Exactly solvable pieces for the spin-1/2 Heisenberg model on the maple-leaf lattice, J = (−1, −1/4, 1)

Spins 1/2 sit on the infinite maple-leaf lattice (3⁴.6). Its 2D cell has six sites (A1 to A6), and A4(0,−1) is A4 shifted by (0,−1) cells. Each cell's 15 bonds form three symmetry classes:
class 1, J₁ = −1: A1–A2, A1–A5, A2–A5, A3–A4, A3–A6, A4–A6 (making triangles)
class 2, J₂ = −1/4: A1–A4(0,−1), A2–A6, A3–A5(−1,0) (making dimers)
class 3, J₃ = 1: A1–A3(1,0), A1–A6(0,−1), A2–A3, A2–A4(0,−1), A4–A5(−1,0), A5–A6 (making hexagons)
H = Σ J Sᵢ·Sⱼ counts each bond once, with ħ = 1. Bound the ground-state energy per site, e.

Decimal bounds are rounded outwards (lower ones down, upper ones up). Gaps and percentages come from the printed numbers.

Let cₖ be the mean of ⟨S·S⟩ over class k. The classes have 1, 1/2 and 1 bonds per site, so e = −c₁ − (1/8)c₂ + c₃. An operator inequality on a small piece, averaged over its symmetry copies, constrains c₁, c₂ and c₃ in any state. Minimizing e under such constraints gives a lower bound. A piece's sites are numbered as listed, and a sum of spins shares its letter with its quantum number.

Single bonds allow −3/4 ≤ c₁, c₂, c₃ ≤ 1/4, so e ≥ −33/32, with the optimum c = (1/4, 1/4, −3/4).

Stars.
(a) On the two-arm star {A1, A3(1,0), A6(0,−1)}, K = S₂+S₃ and T = S₁+K give S₁·K = (1/2)T(T+1) − (1/2)K(K+1) − 3/8, with minimum −1 at (K, T) = (1, 1/2) (next 0 at (0, 1/2), then 1/2 at (1, 3/2)). Its two bonds of class 3 give 2c₃ ≥ −1, which the last optimum's −3/2 violates.
By c₁ ≤ 1/4, c₂ ≤ 1/4 and (a), e = (−c₁) + (1/8)(−c₂) + (1/2)(2c₃) ≥ −1/4 − 1/32 − 1/2 = −25/32, now at c = (1/4, 1/4, −1/2).

Simplices gain nothing, as c = (1/4, 1/4, −1/2) still satisfies both inequalities kept for these pieces: c₁ + c₂ + c₃ ≥ −3/4, from equal weights on the triangle {A1, A5, A3(1,0)}; and 3c₁ ≥ −3/4, from equal weights on the triangle {A1, A2, A5}.

Complete multipartite pieces gain nothing, as c = (1/4, 1/4, −1/2) still satisfies both inequalities kept for these pieces: 2c₁ + c₂ + c₃ ≥ −2, from equal weights on the square {A1, A2, A5, A4(0,−1)} (opposite corners first); and 2c₁ + 2c₃ ≥ −2, from equal weights on the square {A1, A4(1,0), A5, A3(1,0)} (opposite corners first).

Pieces with weighted inner bonds.
(b) On the triangle {A1, A2, A4(0,−1)}, K = S₂+S₃ and T = S₁+K give −2S₁·K + S₂·S₃ = −T(T+1) + (3/2)K(K+1), with minimum −3/4 at (K, T) = (0, 1/2) and (1, 3/2) (next 9/4 at (1, 1/2)). Its bonds 1–2 (class 1), 1–3 (class 2) and 2–3 (class 3), counted with their weights, give −2c₁ − 2c₂ + c₃ ≥ −3/4, which the last optimum's −3/2 violates.
By c₁ ≤ 1/4, (a) and (b), e = (7/8)(−c₁) + (15/32)(2c₃) + (1/16)(−2c₁ − 2c₂ + c₃) ≥ −7/32 − 15/32 − 3/64 = −47/64, now at c = (1/4, −1/8, −1/2).

Trial states give upper bounds.
Put A3, A4 and A6 down and A1, A2 and A5 up in every cell. Then 0 of 6, 3 of 3 and 6 of 6 bonds are antiparallel, so c = (1/4, −1/4, −1/4) and e ≤ −15/32 = −0.46875.
On each antiparallel bond of class 3, with i up and j down, now apply exp(−2iθ SˣᵢSʸⱼ), and write s = sin θ, u = cos θ. These gates commute, and a partner of spin S shortens a site's mean spin by u^(2S). Summing 2S over a site's partners gives m = 2. With g = uᵐ⁻¹, a gated bond's ⟨S·S⟩ is multiplied by gᵢgⱼ + s(gᵢ + gⱼ), and any other's by u^(2S) for each partner that its ends don't share:
  c₁ = (1/4)u⁴
  c₂ = −(1/4)u⁴
  c₃ = −(1/4)u² − (1/2)su
At s = 0.33, c ≈ (0.19851, −0.19851, −0.37853) and e ≤ −0.5522.

Each row keeps the pieces above it, except in the last column. Gaps run from the exact fractions above to the −0.5522 of the gated state, relative to its magnitude.
pieces added | inequalities kept for these pieces (the strongest for each left side) | e ≥ | gap | e ≥ from these and single bonds
single bonds | 6 | −1.0313 | 87% | −1.0313
stars | 13 | −0.7813 | 41% | −0.7813
simplices | 2 | −0.7813 | 41% | −1.0313
complete multipartite pieces | 2 | −0.7813 | 41% | −1.0313
pieces with weighted inner bonds | 63 | −0.7344 | 33% | −0.7813
The last column also rests on:
  c₁ + 2c₂ + 4c₃ ≥ −9/4, from weights 2 (1–2, 1–3, 1–4) and 1 (3–4) on the tailed triangle {A1, A3(1,0), A4(0,−1), A6(0,−1)}
  for pieces with weighted inner bonds, e = (11/16)(−c₁) + (1/4)(−2c₁ − 2c₂ + c₃) + (3/16)(c₁ + 2c₂ + 4c₃) ≥ −11/64 − 3/16 − 27/64 = −25/32
Of the inequalities kept in all rows together, 73 aren't printed above, as no bound in the table needs them.

So −0.7344 ≤ e ≤ −0.5522. The gated state leaves slack 0.0515 in c₁ ≤ 1/4, 0.2429 in (a) and 0.3715 in (b). Multiplied by 7/8, 15/32 and 1/16, that is 25%, 62% and 13% of the gap of 0.1822. With e ≤ −0.5522, single bonds and the lettered inequalities force c₁ ≥ 0.041; c₂ ≤ 0.084; −0.500 ≤ c₃ ≤ −0.305. Separable pairs have c₃ ≥ −1/4, so there are entangled bonds in class 3.

Varying J₃ alone needs no new inequality. The bound is then a broken line:
J₃ | optimal c | e ≥
0 to 1/16 | (1/4, 1/4, 1/4) | −9/32 + (1/4)J₃
1/16 to 2 | (1/4, −1/8, −1/2) | −15/64 − (1/2)J₃
From J₃ = 0 to 1/16 the bound equals the energy of the fully polarized state, which is therefore a ground state there.